Barta bounds for the 3dδ level of LiHe⁴⁺ at R = 2

An electron in ℝ³ has H = −½Δ − 3/r_A − 2/r_B in atomic units, with A and B fixed 2 apart. With ξ = (r_A+r_B)/2 and η = (r_B−r_A)/2, 3dδ is ρ²e^(2iφ)f(ξ)g(η), in cylindrical ρ and φ, where f has no node and g has no node. We enclose its energy E without any integral.

Bounds are rounded outwards (lower ones down, upper ones up). Gaps come from the printed bounds.

The atomic ψ = ρ²e^(2iφ)exp(−r_A) has Hψ/ψ = −1/2 − 2/r_B, which has no floor. With both cusps, ρ²e^(2iφ)exp(−r_A − (2/3)r_B) has Hψ/ψ = −13/18 − (2/3)cos θ, where AB subtends θ at the electron, so −25/18 ≤ E ≤ −1/18.

For E = −(1/2)p², 2r_Ar_B(H−E) acts on fg as the sum of
X = −(ξ²−1)∂² − 6ξ∂ + p²(ξ²−1) − 10ξ and Y = −(1−η²)∂² + 6η∂ + p²(1−η²) − 2η.
X's lowest eigenvalue α and Y's lowest β grow with p and cancel at 3dδ, so α + β ≥ 0 at some p proves E ≥ −(1/2)p². By Barta's inequality they lie within the ranges of Xf/f and Yg/g for positive trial functions.

From below, take p = 1.532, t = (ξ−1)/(ξ+1) in [0,1), and f = (ξ+1)^(0.27) e^(−1.532ξ)h(t). Then Xf/f has the term (3.064×3.27 − 10)ξ ≥ 0.01928, and the rest is −1.6373 − 0.6129t − [t(1−t)²h″ + (3 − 7.588t − 1.54t²)h′]/h. Put h = exp(∫v dt) with v = 0.07. That makes the rest
−1.8473 − 0.0866t + 0.1176t² − 0.0049t³,
whose turning and end values are −1.8473 at t = 0, −1.8635 at 0.38 and −1.8212 at 1. Adding the ξ term's 0.01928, α ≥ −1.845.
Put g = exp(∫v dη) with v = 0.36 + 0.34η. Then Yg/g = 2.3470 − 2η − 2.3470η² − (1−η²)(0.4696 + 0.2448η + 0.1156η²) + 6η(0.36 + 0.34η)
= 1.8774 − 0.0848η + 0.0470η² + 0.2448η³ + 0.1156η⁴,
whose turning and end values are 1.8800 at η = −1, 1.9083 at −0.52, 1.8634 at 0.26 and 2.2000 at 1. So β ≥ 1.863, α + β ≥ 0.018, and E ≥ −(1/2)(1.532)² ≥ −1.1736. Here and below, coefficients are shown rounded, but each step and value uses the exact ones.

From above, take p = 1.522, and f = (ξ+1)^(0.28) e^(−1.522ξ)h(t). Then Xf/f has the term (3.044×3.28 − 10)ξ ≤ −0.01568, and the rest is −1.6923 − 0.6384t − [t(1−t)²h″ + (3 − 7.528t − 1.56t²)h′]/h. Put h = exp(∫v dt) with v = 0.07. That makes the rest
−1.9023 − 0.1163t + 0.119t² − 0.0049t³,
whose turning and end values are −1.9023 at t = 0, −1.9314 at 0.50 and −1.9046 at 1. Adding the ξ term's −0.01568, α ≤ −1.918.
Put g = exp(∫v dη) with v = 0.36 + 0.29η. Then Yg/g = 2.3165 − 2η − 2.3165η² − (1−η²)(0.4196 + 0.2088η + 0.0841η²) + 6η(0.36 + 0.29η)
= 1.8969 − 0.0488η − 0.2410η² + 0.2088η³ + 0.0841η⁴,
whose turning and end values are 1.5800 at η = −1, 1.8992 at −0.09, 1.8357 at 0.66 and 1.9000 at 1. So β ≤ 1.900, α + β ≤ −0.018, and E ≤ −(1/2)(1.522)² ≤ −1.1582.

At p = 1.532, α's floor −1.845 becomes −2.24 without the coefficient 0.07. At p = 1.532, β's floor 1.863 becomes 0.04 without the coefficient 0.36 and −0.16 without the coefficient 0.34. Without (ξ+1)^(0.27), Xf/f would fall like −0.808ξ and give no bound.

Tuning p and the polynomials in the two exponents, of the listed degrees in t and η, gives these bounds on E. It starts from a fit to the finite-difference results below. The slack is how far the floors lie under α and β at the true p.
degrees | lower | upper | gap/(−E) | slack under α, β | time
0, 0 | −1.72 | −1.05 | 57% | 0.4, 4 | 2 ms
0, 1 | −1.39 | −1.11 | 24% | 0.4, 2 | 20 ms
1, 2 | −1.1695 | −1.1617 | 0.67% | 0.002, 0.03 | 50 ms
1, 3 | −1.1673 | −1.1641 | 0.27% | 0.002, 0.002 | 50 ms
2, 4 | −1.16697 | −1.16684 | 0.011% | 0.0001, 0.0006 | 60 ms
3, 6 | −1.1669041 | −1.1669017 | 0.00021% | <10⁻⁶, 1×10⁻⁵ | 70 ms

Finite differences, uncertified, give E ≈ −1.16690 and α = −β ≈ −1.880. At degree 2, the best Yg/g touches its floor at −1.00 (weight 0.11) and 0.26 (weight 0.89), the weights being the Lagrange multipliers of the search for the highest floor. As a distribution these have ⟨η⟩ = 0.12 and ⟨η²⟩ = 0.17, against the true 0.11 and 0.16.